Band bottom of a rectangular array of antidots with plane group p2mm

A particle in the infinite continuum has H = −∇²/(4π²) + V. The cell is spanned by perpendicular vectors of lengths 1 and 0.8. With centres in fractional coordinates, V = 3 in squares of side 0.2 (parallel to the axes) centred at (1/4, 0) and (3/4, 0); V = 6 in squares of side 0.16 (parallel to the axes) centred at (1/2, 1/4) and (1/2, 3/4); and V = 0 elsewhere. Bound its least energy E₀.

Bounds are rounded outwards (lower ones down, upper ones up), and each term in a sum's upper bound is rounded up. Percentage widths come from the printed numbers.

The squares fill f = 2×0.2²/0.8 ≈ 0.1000 and 2×0.16²/0.8 ≈ 0.06400 of the cell. So ⟨V⟩ ≈ 0.6840, its variance is σ² ≈ 2.736, and 0 ≤ E₀ ≤ 0.684. Wave vectors are listed in the reciprocal basis, so exp(2πi G·r) is periodic for integers G = (h, j), and |G|² = h² + 1.5625j². The ground state is periodic, and every wave but the constant has kinetic energy t = |G|² ≥ 1. Temple's bound is ⟨V⟩ − σ²/(1 − ⟨V⟩) ≥ −7.98, no better than min V. Capping all those t at 1 lowers H to 1 + V minus the projector on the constant. So E is a lower bound if 1 + V − E is positive, with harmonic mean at least 1. At E = 0.133 that mean is 1/(0.1/3.867 + 0.064/6.867 + 0.836/0.867) ≈ 1.0006.

The Fourier coefficients are V(G) = Σ V f F S, where F is the product of sin x/x at x = π × side × each Cartesian component of G, and S is the mean of exp(−2πi G·r) over the centres. Let w sum |V(G)|² over a set of equivalent G, so that by Parseval the w total σ². Among the first shells, it vanishes for (1, 1). Off the constant, H ≥ t, so by the Schur complement any E below 1 with Σ w/(t − E) ≤ ⟨V⟩ − E is a lower bound. Try E = 0.044, with F and w calculated from unrounded values:

G | count | t | F | S | w | w/(t − 0.044) ≤
(1, 0) | 2 | 1 | 0.935, 0.958 | 0, −1 | 0.2709 | 0.2834
(0, 1) | 2 | 1.5625 | 0.900, 0.935 | 1, 0 | 0.1459 | 0.0961
(2, 0) | 2 | 4 | 0.757, 0.840 | −1, 1 | 0.0182 | 0.0047
(2, 1) | 4 | 5.5625 | 0.681, 0.786 | −1, 0 | 0.1671 | 0.0303
(0, 2) | 2 | 6.25 | 0.637, 0.757 | 1, −1 | 0.01985 | 0.0032
(1, 2) | 4 | 7.25 | 0.596, 0.725 | 0, 1 | 0.3103 | 0.0431
(3, 0) | 2 | 9 | 0.505, 0.662 | 0, −1 | 0.129 | 0.0145

The remaining 1.6748, or 61% of σ², has t ≥ 10.25 and adds at most 0.1641. The total, 0.6394, is under ⟨V⟩ − E ≥ 0.6399, so E₀ ≥ 0.044, which is worse than 0.133.

Now keep all waves below t = Λ, and write [g] for a function's matrix in them. Schur's bound subtracts ([V²] − [V]²)/(Λ − E) from [V]. Capping the kinetic energy at Λ replaces [V] by [1/(Λ + V − E)]⁻¹ − Λ + E, since a positive g is at least [1/g]⁻¹. Either way, E is a lower bound if t plus that matrix has no eigenvalue below E.

waves | Λ | Ritz (upper) | Schur | capped | width/(⟨V⟩ − E₀) | time
1 | 1 | 0.69 | −0.82 | 0.13 | 170% | 3 ms
9 | 4 | 0.41 | 0.05 | 0.27 | 43% | 3 ms
23 | 10.25 | 0.374 | 0.326 | 0.337 | 11% | 4 ms
71 | 29 | 0.3568 | 0.3495 | 0.3502 | 2.0% | 9 ms
199 | 80.6 | 0.3554 | 0.3536 | 0.3537 | 0.52% | 43 ms
603 | 239 | 0.35486 | 0.35455 | 0.35455 | 0.094% | 0.5 s

So 0.35455 ≤ E₀ ≤ 0.35486. The table's percentages take ⟨V⟩ − E₀ as 0.32914. From 71 waves on, the width falls about as Λ^−1.4. The Ritz state has kinetic energy 0.18, and 3.7% and 1.1% of its weight in the two sets of squares, which fill 10% and 6.4%.

Second-order perturbation theory has Σw/t ≈ 0.2709 + 0.0934 + 0.0046 + 0.0300 + 0.0032 + 0.0428 + 0.0143, plus at most 0.1634. Its energy, in [0.061, 0.225], is provably too low.

At other strengths:

V scaled by | ⟨V⟩ | capped, one wave | E₀ from 199 waves
−1 | −0.684 | −5.078 | [−1.497, −1.478]
0.25 | 0.171 | 0.084 | [0.1408, 0.1412]
1 | 0.684 | 0.133 | [0.3537, 0.3554]
4 | 2.736 | 0.155 | [0.5556, 0.5617]